A one-dimensional mixture of four Bose gases with contact repulsion

Spinless particles fill an infinite line, with ħ = 1, total density 1 and pair potentials λc δ(x − x′). We bound the ground-state energy per particle, E, at λ = 0.02, 0.1, 1 and 10.

Species | Density | Mass | c with A | c with B | c with C | c with D
A (boson) | 0.5 | 1 | 5 | 1 | 1 | 0
B (boson) | 0.1 | 2 | 1 | 3 | 1 | 0
C (boson) | 0.3 | 1 | 1 | 1 | 6 | 2
D (boson) | 0.1 | 1 | 0 | 0 | 2 | 4

Bounds on E and e(γ) are rounded outwards (lower ones down, upper ones up). Gaps come from the printed numbers.

A Lieb–Liniger gas of density n, inverse mass μ and coupling g has the energy density μn³e(γ)/2, with γ = g/(μn). Here e rises from γ at weak coupling to π²/3, and is enclosed from its integral equation, at the unrounded γ. The lowest state of any symmetry is bosonic, so this is a lower bound for any set of species that share μ and g. Split H into such pieces, where the μ's of those that hold a species add to at most its 1/mass, and the g's of those that hold a pair to at most its λc. The pieces' energies add to a lower bound.

λ | Piece | n | μ | g | γ | e(γ) ≥ | Energy
0.02 | ABC | 0.9 | 0.24 | 0.02 | 0.0926 | 0.081190 | 0.007103
0.02 | CD | 0.4 | 0.36 | 0.04 | 0.278 | 0.22061 | 0.002541
0.02 | A | 0.5 | 0.76 | 0.08 | 0.211 | 0.17239 | 0.008189
0.02 | B | 0.1 | 0.26 | 0.04 | 1.54 | 0.87784 | 0.000114
0.02 | C | 0.3 | 0.4 | 0.06 | 0.500 | 0.36597 | 0.001976
0.02 | D | 0.1 | 0.64 | 0.04 | 0.625 | 0.44027 | 0.000141
So E ≥ 0.02006.
0.1 | ABC | 0.9 | 0.25 | 0.1 | 0.444 | 0.3313 | 0.03019
0.1 | CD | 0.4 | 0.37 | 0.2 | 1.35 | 0.8000 | 0.00947
0.1 | A | 0.5 | 0.75 | 0.4 | 1.07 | 0.6713 | 0.03147
0.1 | B | 0.1 | 0.25 | 0.2 | 8.00 | 2.146 | 0.00027
0.1 | C | 0.3 | 0.38 | 0.3 | 2.63 | 1.250 | 0.00641
0.1 | D | 0.1 | 0.63 | 0.2 | 3.17 | 1.396 | 0.00044
So E ≥ 0.0782.
1 | ABC | 0.9 | 0.45 | 1 | 2.47 | 1.202 | 0.1972
1 | CD | 0.4 | 0.55 | 2 | 9.09 | 2.242 | 0.0395
1 | A | 0.5 | 0.55 | 4 | 14.5 | 2.553 | 0.0878
1 | B | 0.1 | 0.05 | 2 | 400 | 3.257 | 0.0001
1 | D | 0.1 | 0.45 | 2 | 44.4 | 3.013 | 0.0007
So E ≥ 0.325. Unused coupling: CC 3.
10 | ABC | 0.9 | 0.5 | 5.8 | 12.9 | 2.480 | 0.4520
10 | AC | 0.8 | 0.5 | 4.2 | 10.5 | 2.344 | 0.3000
10 | D | 0.1 | 1 | 40 | 400 | 3.257 | 0.0016
So E ≥ 0.753. Unused coupling: AA 40, AB 4.2, BB 24.2, BC 4.2, CC 50, CD 20.

From above, a group of species shares one Lieb–Liniger wavefunction, with μ averaged over its particles and g over its pairs. Groups that overlap are independent, and add the mean field λc n n′ for each two of their species. Separate domains divide the line; n is then the density inside one, and its energy is weighted by its share.

λ | Group | Domain (share) | n | μ | g | γ | e(γ) ≤ | Energy
0.02 | A | 1 (1) | 0.5 | 1 | 0.1 | 0.200 | 0.1647 | 0.010294
0.02 | B | 1 (1) | 0.1 | 0.5 | 0.06 | 1.20 | 0.7334 | 0.000183
0.02 | C | 1 (1) | 0.3 | 1 | 0.12 | 0.400 | 0.3030 | 0.004091
0.02 | D | 1 (1) | 0.1 | 1 | 0.08 | 0.800 | 0.5372 | 0.000269
Mean field adds 0.005800, so E ≤ 0.02064.
0.1 | A | 1 (1) | 0.5 | 1 | 0.5 | 1.00 | 0.6393 | 0.03996
0.1 | B | 1 (1) | 0.1 | 0.5 | 0.3 | 6.00 | 1.919 | 0.00048
0.1 | C | 1 (1) | 0.3 | 1 | 0.6 | 2.00 | 1.051 | 0.01419
0.1 | D | 1 (1) | 0.1 | 1 | 0.4 | 4.00 | 1.585 | 0.00079
Mean field adds 0.02900, so E ≤ 0.0845.
1 | A | 1 (1) | 0.5 | 1 | 5 | 10.0 | 2.311 | 0.1444
1 | B | 1 (1) | 0.1 | 0.5 | 3 | 60.0 | 3.082 | 0.0008
1 | CD | 1 (1) | 0.4 | 1 | 4.375 | 10.9 | 2.374 | 0.0760
Mean field adds 0.2300, so E ≤ 0.452.
10 | A | 1 (0.57) | 50/57 | 1 | 50 | 57.0 | 3.071 | 0.5908
10 | D | 1 (0.57) | 10/57 | 1 | 40 | 228 | 3.233 | 0.0050
10 | B | 2 (0.09) | 10/9 | 0.5 | 30 | 54.0 | 3.060 | 0.0944
10 | C | 3 (0.34) | 15/17 | 1 | 60 | 68.0 | 3.105 | 0.3626
So E ≤ 1.053.

Method | λ = 0.02 | λ = 0.1 | λ = 1 | λ = 10
E ≥, pieces of one species (0.03 s per λ) | 0.01483 | 0.0553 | 0.183 | 0.243
E ≥, pieces of up to two species (0.09 s) | 0.02000 | 0.0775 | 0.303 | 0.632
E ≥, pieces of up to three species (0.1 s) | 0.02006 | 0.0782 | 0.325 | 0.753
E ≥, pieces of up to four species (0.1 s) | 0.02006 | 0.0782 | 0.325 | 0.753
E ≤, all independent | 0.02064 | 0.0845 | 0.474 | 3.144
E ≤, one group | 0.02214 | 0.0978 | 0.586 | 1.347
E ≤, all apart | 0.04303 | 0.1795 | 0.850 | 1.434
E ≤, best grouping | 0.02064 | 0.0845 | 0.452 | 1.053
best gap/upper bound | 2.8% | 7.5% | 28% | 28%